A correlation in the Ising ferromagnet on the Cairo pentagonal lattice

The infinite Cairo pentagonal lattice has sites A to F in each cell (x,y). The bonds are A–B, A–C, A–E(0,−1), B–C(1,0), B–D, B–F(0,−1), C–E, D–E, D–F, E–F(−1,0) and their translates, where a bare letter means cell 0. Each site has a spin + or −, and δᵢⱼ is 1 for equal spins and 0 otherwise. The Boltzmann weight has a factor (5/2)^δᵢⱼ for each bond. Up to a shift of the energy's zero, that is H = −ΣJσᵢσⱼ with βJ = 0.458. Bound ⟨δᵢⱼ⟩ on sites A and E(0,−1), averaged over the lattice's symmetries, in any periodic Gibbs state.

Bounds are rounded outwards (lower ones down, upper ones up), and the gaps between them come from the printed numbers.

Averaging over lattice symmetries and reversing all spins keeps a state Gibbs. In a Gibbs state any finite set of free sites has Boltzmann probabilities given its boundary (the Dobrushin–Lanford–Ruelle equations), but the boundary's distribution is unknown. So any quantity's average lies between its least and greatest conditional mean, and terms that average to zero by symmetry may be added to it first. The tables give these conditional means, with one boundary state for each distinct row of means, and in each ⟨X⟩ is the wanted average.

Let site 0 = A be free, with the boundary 1 = B, 2 = C, 3 = E(0,−1). Take X = (δ₀₁ + δ₀₃)/2.
boundary | odds +:− | X
+++ | 125:8 | 125/133
++− | 5:2 | 1/2
+−+ | 5:2 | 5/7
X is least at ++−, so ⟨X⟩ ≥ 1/2. X is greatest at +++, so ⟨X⟩ ≤ 125/133.

Let sites 0 = A and 1 = B be free, with the boundary 2 = C, 3 = E(0,−1), 4 = C(1,0), 5 = D, 6 = F(0,−1). Take X = δ₀₁, Y = (δ₀₃ + δ₁₄ + δ₁₅ + δ₁₆)/4 and V = δ₀₃. By symmetry ⟨X⟩ = ⟨Y⟩ and ⟨X⟩ = ⟨V⟩.
boundary | odds ++:+−:−+:−− | X | Y | V | X − (2/5)(X − Y) − (1/8)(X − V) | X + (4/7)(X − Y) + (3/13)(X − V)
+++++ | 3125:80:200:32 | 451/491 | 0.9587 | 0.9325 | 0.936 | 0.8924
++++− | 125:20:8:8 | 19/23 | 439/644 | 145/161 | 0.778 | 0.891
+++−− | 125:125:8:50 | 25/44 | 0.595 | 125/154 | 0.609 | 0.497
++−−− | 500:3125:32:1250 | 250/701 | 0.853 | 0.739 | 0.603 | −0.015
+−+++ | 625:16:250:40 | 5/7 | 0.783 | 290/931 | 0.691 | 0.768
+−++− | 25:4:10:10 | 5/7 | 26/49 | 20/49 | 1181/1960 | 0.890
+−+−− | 10:10:4:25 | 5/7 | 113/196 | 29/49 | 0.644 | 0.821
+−−−− | 40:250:16:625 | 5/7 | 0.877 | 641/931 | 0.776 | 0.627
X − (2/5)(X − Y) − (1/8)(X − V) is least at +−++−, so ⟨X⟩ ≥ 1181/1960. X + (4/7)(X − Y) + (3/13)(X − V) is greatest at +++++, so ⟨X⟩ ≤ 0.8924.

Using every such identity gives a linear program for the boundary states' probabilities. Each row below adds one set of free sites, which replaces any that it contains. Gaps are relative to |⟨δᵢⱼ⟩ − 1/2|, the distance from random states, which is 0.253 at the Monte Carlo estimate ⟨δᵢⱼ⟩ ≈ 0.753.
region added | unknowns | ⟨δᵢⱼ⟩ ≥ | ⟨δᵢⱼ⟩ ≤ | gap | time
each single site | 7 | 0.500 | 0.940 | 174% | 0.01 s
A, C | 9 | 0.500 | 0.923 | 167% | <0.01 s
A, B | 21 | 0.610 | 0.884 | 108% | 0.01 s
A, B, C(1,0) | 25 | 0.621 | 0.881 | 103% | 0.01 s
A, B, D | 57 | 0.646 | 0.857 | 83% | 0.04 s
F(−1,−1), B(−1,0), A, C | 52 | 0.653 | 0.846 | 76% | 0.03 s
F(−1,−1), E(0,−1), B(−1,0), A, C | 56 | 0.669 | 0.844 | 69% | 0.03 s
D(0,−1), F(0,−1), A, B, A(1,0), C(1,0) | 100 | 0.676 | 0.831 | 61% | 0.09 s
A, C, D, E, F, A(0,1), B(0,1) | 128 | 0.693 | 0.818 | 49% | 0.2 s
D(0,−1), F(0,−1), C(1,−1), E(1,−1), A, B, A(1,0), C(1,0) | 200 | 0.694 | 0.818 | 49% | 0.6 s

In row 9, the range is [0.490, 0.890] from one region and its own symmetries alone, the same with identities between single sites and [0.690, 0.819] with those between pairs. With the weight (5/2)^(δᵢⱼ) changed to w^(δᵢⱼ), row 9 gives [0.571, 0.573] at w = 4/3, [0.622, 0.636] at w = 5/3, [0.738, 0.969] at w = 4 and [0.761, 0.993] at w = 6.